Ground-state bootstrap of two coupled Kerr oscillators with one-photon driving

Bosonic modes a and b have, with no cut-off on the number of quanta,
  H = a†²a² − 4a†a − 3(a† + a) + 0.5b†²b² − b†b − 0.25(b† + b) − 0.5(a†b† + ab).
Bound its lowest eigenvalue E₀ on both sides.

Bounds, including derived ones, are rounded outwards (lower ones down, upper ones up). Widths and growth factors come from the printed numbers, and keep two significant digits.

Means are taken in a ground state, averaged over complex conjugation, so they are real. The equations of motion are
  [a, H] = 2a†a² − 4a − 0.5b† − 3
  [b, H] = b†b² − 0.5a† − b − 0.25
Stationarity, ⟨[O, H]⟩ = 0, gives
  O = a: 2⟨a†a²⟩ − 4⟨a⟩ − 0.5⟨b⟩ − 3 = 0
  O = b: ⟨b†b²⟩ − 0.5⟨a⟩ − ⟨b⟩ − 0.25 = 0
  O = a²: 4⟨a†a³⟩ − 6⟨a²⟩ − ⟨b†a⟩ − 6⟨a⟩ = 0
  O = a†b: −2⟨a†b†a²⟩ + ⟨b†²ab⟩ − 0.5⟨a²⟩ + 3⟨b†a⟩ + 0.5⟨b²⟩ − 0.25⟨a⟩ + 3⟨b⟩ = 0
  O = ab: 2⟨a†a²b⟩ + ⟨b†ab²⟩ − 0.5⟨a†a⟩ − 5⟨ab⟩ − 0.5⟨b†b⟩ − 0.25⟨a⟩ − 3⟨b⟩ − 0.5 = 0
No operator lowers the ground energy, so ⟨O†[H, O]⟩ ≥ 0:
  O = a: −2⟨a†²a²⟩ + 4⟨a†a⟩ + 0.5⟨ab⟩ + 3⟨a⟩ ≥ 0
  O = a†: 2⟨a†²a²⟩ − 0.5⟨ab⟩ − 3⟨a⟩ − 4 ≥ 0
  O = b: −⟨b†²b²⟩ + 0.5⟨ab⟩ + ⟨b†b⟩ + 0.25⟨b⟩ ≥ 0
  O = b†: ⟨b†²b²⟩ − 0.5⟨ab⟩ + ⟨b†b⟩ − 0.25⟨b⟩ − 1 ≥ 0
  O = a†a: 0.5⟨ab⟩ + 3⟨a⟩ ≥ 0
  O = a†b: 2⟨a†²b†a²b⟩ − ⟨a†b†²ab²⟩ + 0.5⟨a†a²b⟩ + ⟨a†b†ab⟩ − 0.5⟨b†ab²⟩ − ⟨b†²b²⟩ + 0.25⟨a†ab⟩ − 3⟨b†ab⟩ + ⟨ab⟩ − 3⟨b†b⟩ + 0.25⟨b⟩ ≥ 0

For a short certificate, H equals −18.73 + v†Gv, where the positive pivots of G's Gaussian elimination show that it is a sum of squares:
  v = (b†b, a†a, b, a, b†, a†, 1), G = [0.5, 0, 0.2458, 0.059, −0.2458, −0.059, −1.074; 0, 1, 0.1522, 0.6179, −0.1522, −0.6179, −3.377; 0.2458, 0.1522, 0.42, −0.0374, 0, −0.2271, −1.149; 0.059, 0.6179, −0.0374, 1.166, −0.2729, 0, −3.827; −0.2458, −0.1522, 0, −0.2729, 0.228, 0.0374, 1.1448; −0.059, −0.6179, −0.2271, 0, 0.0374, 0.588, 1.4449; −1.074, −3.377, −1.149, −3.827, 1.1448, 1.4449, 17.914], pivots ≈ 0.50, 1.0, 0.28, 0.68, 0.0025, 0.0024, 0.044
So E₀ ≥ −18.73.

By themselves, squares O†O with O above degree 2 add nothing, since their leading terms can't cancel. They count in the rows that impose both ⟨O†O⟩ ≥ 0 and ⟨O†[H, O]⟩ ≥ 0. The table has the least and greatest ⟨H⟩ that the constraints allow, for all O up to a degree, from exactly checked semidefinite duals. The width between them is relative to 1.94, the best upper bound's gain over the best coherent state, whose energy is about −16.571.

constraints | free moments | lower | upper | width | seconds
squares only | 37 | −18.5216 | none | — | 0.04
both, degree 2 | 51 | −18.5215 | −15.91 | 1.3 | 0.09
both, degree 3 | 120 | −18.5158483 | −18.5145 | 7.0×10⁻⁴ | 2
both, degree 4 | 228 | −18.51584143 | −18.51584128 | 7.7×10⁻⁸ | 25

A trial state with 30 oscillator states a mode gives E₀ ≤ −18.51584142. With constraints left out at degree 3, each bound's distance from the opposite end of the best interval, [−18.51584143, −18.51584142], grows by the factor in brackets:

restriction | lower | upper
O above degree 2 only annihilates | −18.5186 (×400) | −17.52 (×740)
O above degree 2 has at most one creation operator | −18.5176 (×260) | −18.33 (×140)
no O above degree 2 mixes modes | −18.51618 (×49) | −18.486 (×22)
⟨O†[H, O]⟩ ≥ 0 only to degree 2, stationarity kept | −18.51635 (×74) | −18.415 (×75)
⟨O†O⟩ only to degree 2 | −18.5187 (×420) | −18.474 (×31)

With ⟨H⟩ at most the trial state's energy, the constraints bound other means, beside uncertified values.

mean of | certified at degree 3 | an optimum with squares only
a†a | [3.37261, 3.37264] | 3.37
b†b | [2.13749, 2.13755] | 2.14
a†²a² | [9.20460, 9.20473] | 9.20
a† + a | [3.49847, 3.49850] | 3.50
a†² + a² | [5.05660, 5.05665] | 5.05
a†b + b†a | [4.55498, 4.55515] | 4.54
a†b† + ab | [5.06681, 5.06696] | 5.06
a†b†ab | [7.40445, 7.40463] | 7.41

The best coherent state, rounded to a = 1.7 and b = 1.4, gives E₀ ≤ −16.527. The ratio ⟨a†²a²⟩/⟨a†a⟩² is in [0.8092, 0.8093], so the number distribution is narrower than Poisson's. The variance of a + a† is in [0.5623, 0.5627], below the vacuum's 1. The covariance of a†a and b†b is positive, in [0.19526, 0.19571].